Critical couplings of the finite-range well 1/r + 1 in two dimensions, from Birman–Schwinger traces

In the continuum in two dimensions, H = −∇² − g v(r) (ħ = 1, mass ½), with v(r) = 1/r + 1 for r < 1 and v = 0 beyond. Bound states with |m| = 1 appear at couplings g₁ < g₂ < …. Bound the first two from the sums Tₙ = Σⱼ gⱼ⁻ⁿ, then repeat for |m| = 2 and for |m| = 3.

Bounds are rounded outwards (lower ones down, upper ones up). Percentages come from the printed numbers.

At zero energy the radial function is r f, with f″ + 3f′/r = −g v f and f(0) = 1. It joins 1/r at r = 1 when the Jost function D(g) = f(1) + f′(1)/2 vanishes. In f = Σ(−g)ⁿfₙ, with f₀ = 1, the step from v fₙ to fₙ₊₁ turns r^p into r^(p+2)/((p + 2)(p + 4)). With D = Σ(−g)ⁿdₙ, so that dₙ₊₁ = ∫₀¹ r v fₙ dr/2:

v f₀ = 1/r + 1
f₁ = r/3 + r²/8
d₁ = 1/2 + 1/4 = 3/4 = 0.75
v f₁ = 1/3 + 11r/24 + r²/8
f₂ = r²/24 + 11r³/360 + r⁴/192
d₂ = 1/12 + 11/144 + 1/64 = 101/576 ≈ 0.1753472
v f₂ = r/24 + 13r²/180 + 103r³/2880 + r⁴/192
f₃ = r³/360 + 13r⁴/4320 + 103r⁵/100800 + r⁶/9216
d₃ = 1/144 + 13/1440 + 103/28800 + 1/2304 = 1151/57600 ≈ 0.01998264
d₄ ≈ 0.001349369, d₅ ≈ 0.00006031682, d₆ ≈ 1.917338×10⁻⁶

Decimals are shown rounded, and later steps use unrounded values. D is the determinant Π(1 − g/gⱼ) of a positive kernel, so T₁ = d₁, T₂ = d₁T₁ − 2d₂, and so on by Newton's identities:

T₂ = 9/16 − 101/288 = 61/288 ≈ 0.21180556
T₃ = 61/384 − 101/768 + 1151/19200 = 419/4800 ≈ 0.087291667
T₄ = 419/6400 − 6161/165888 + 1151/76800 − 2193673/406425600 = 3082229/81285120 ≈ 0.037918736
T₅ ≈ 0.016654692, T₆ ≈ 0.0073343213

Positivity means Tₙ^(−1/n) < g₁ < Tₙ₋₁/Tₙ. By Bonferroni's inequalities, the first zero of D cut off at order n is a lower bound for odd n and an upper one for even n. A validated node count gives 2.2687945 < g₁ < 2.2687946, and brackets give each printed bound's relative error, from the middle of that interval.

n | Tₙ^(−1/n) | Tₙ₋₁/Tₙ | zero at order n
1 | 1.33 (41%) | none | 1.33 (41%)
2 | 2.172 (4.3%) | 3.55 (56%) | none
3 | 2.254 (0.65%) | 2.43 (7.1%) | 2.14 (5.7%)
4 | 2.2661 (0.12%) | 2.303 (1.5%) | 2.286 (0.76%)
5 | 2.26825 (0.024%) | 2.2768 (0.35%) | 2.2676 (0.053%)
6 | 2.26868 (0.0050%) | 2.2708 (0.088%) | 2.268860 (0.0029%)

Four traces also define a 2×2 Ritz problem, (T₁ − gT₂)(T₃ − gT₄) = (T₂ − gT₃)², or g² − 24.17654g + 50.07037 = 0. Its roots G₁ ≈ 2.2875 and G₂ ≈ 21.889 give g₁ ≤ 2.288, 1.8 times closer than T₃/T₄, and g₂ ≤ 21.9. Taking G₂⁻⁴ ≈ 4.36×10⁻⁶ out of T₄ raises that trace's bound from 2.266138 to g₁ ≥ 2.266204, which removes 2.5% of its error. Taking G₁⁻² ≈ 0.19111 out of T₂ gives g₂ ≥ 6.95, which is 21% below the node count's g₂ ≈ 8.7755.

For |m| = 2, the divisor is (p + 2)(p + 6) and D = f(1) + f′(1)/4:
v f₀ = 1/r + 1
f₁ = r/5 + r²/12
d₁ = 1/4 + 1/8 = 3/8 = 0.375
v f₁ = 1/5 + 17r/60 + r²/12
f₂ = r²/60 + 17r³/1260 + r⁴/384
d₂ = 1/40 + 17/720 + 1/192 = 31/576 ≈ 0.05381944
v f₂ = r/60 + 19r²/630 + 649r³/40320 + r⁴/384
f₃ = r³/1260 + 19r⁴/20160 + 649r⁵/1814400 + r⁶/23040
d₃ = 1/720 + 19/10080 + 649/806400 + 1/9216 = 2251/537600 ≈ 0.004187128
d₄ ≈ 0.0002062630
T₂ = 9/64 − 31/288 = 19/576 ≈ 0.03298611
T₃ = 19/1536 − 31/1536 + 2251/179200 = 851/179200 ≈ 0.004748884
T₄ = 2553/1433600 − 589/331776 + 2251/1433600 − 1005967/1219276800 = 45763/60963840 ≈ 0.0007506581
Then g² − 56.50855g + 313.5468 = 0, so 6.041 ≤ g₁ ≤ 6.24 and, from T₂, 11.7 ≤ g₂ ≤ 50.3.

For |m| = 3, the divisor is (p + 2)(p + 8) and D = f(1) + f′(1)/6:
v f₀ = 1/r + 1
f₁ = r/7 + r²/16
d₁ = 1/6 + 1/12 = 1/4 = 0.25
v f₁ = 1/7 + 23r/112 + r²/16
f₂ = r²/112 + 23r³/3024 + r⁴/640
d₂ = 1/84 + 23/2016 + 1/384 = 209/8064 ≈ 0.02591766
v f₂ = r/112 + 25r²/1512 + 1109r³/120960 + r⁴/640
f₃ = r³/3024 + 5r⁴/12096 + 1109r⁵/6652800 + r⁶/46080
d₃ = 1/2016 + 25/36288 + 1109/3628800 + 1/23040 = 1237/806400 ≈ 0.001533978
d₄ ≈ 0.00005963071
T₂ = 1/16 − 209/4032 = 43/4032 ≈ 0.01066468
T₃ = 43/16128 − 209/32256 + 1237/268800 = 53/67200 ≈ 0.0007886905
T₄ = 53/268800 − 8987/32514048 + 1237/3225600 − 3199079/13412044800 = 352687/5364817920 ≈ 0.00006574072
Then g² − 101.4787g + 1055.215 = 0, so 11.10 ≤ g₁ ≤ 11.77 and, from T₃, 17.9 ≤ g₂ ≤ 89.8.

In these two cases node counts give g₁ ≈ 6.0741 and 11.233, and g₂ ≈ 16.187 and 25.021, so g₂/g₁ goes from 3.87 to 2.66 and 2.23. Bargmann's 1/T₁ now falls short of g₁ by 56% and 64%, and T₂^(−1/2) by 9.4% and 14%. These intervals don't order the second |m| = 1 level and the first |m| = 3 level, which the node count puts at g ≈ 8.7755 and 11.233.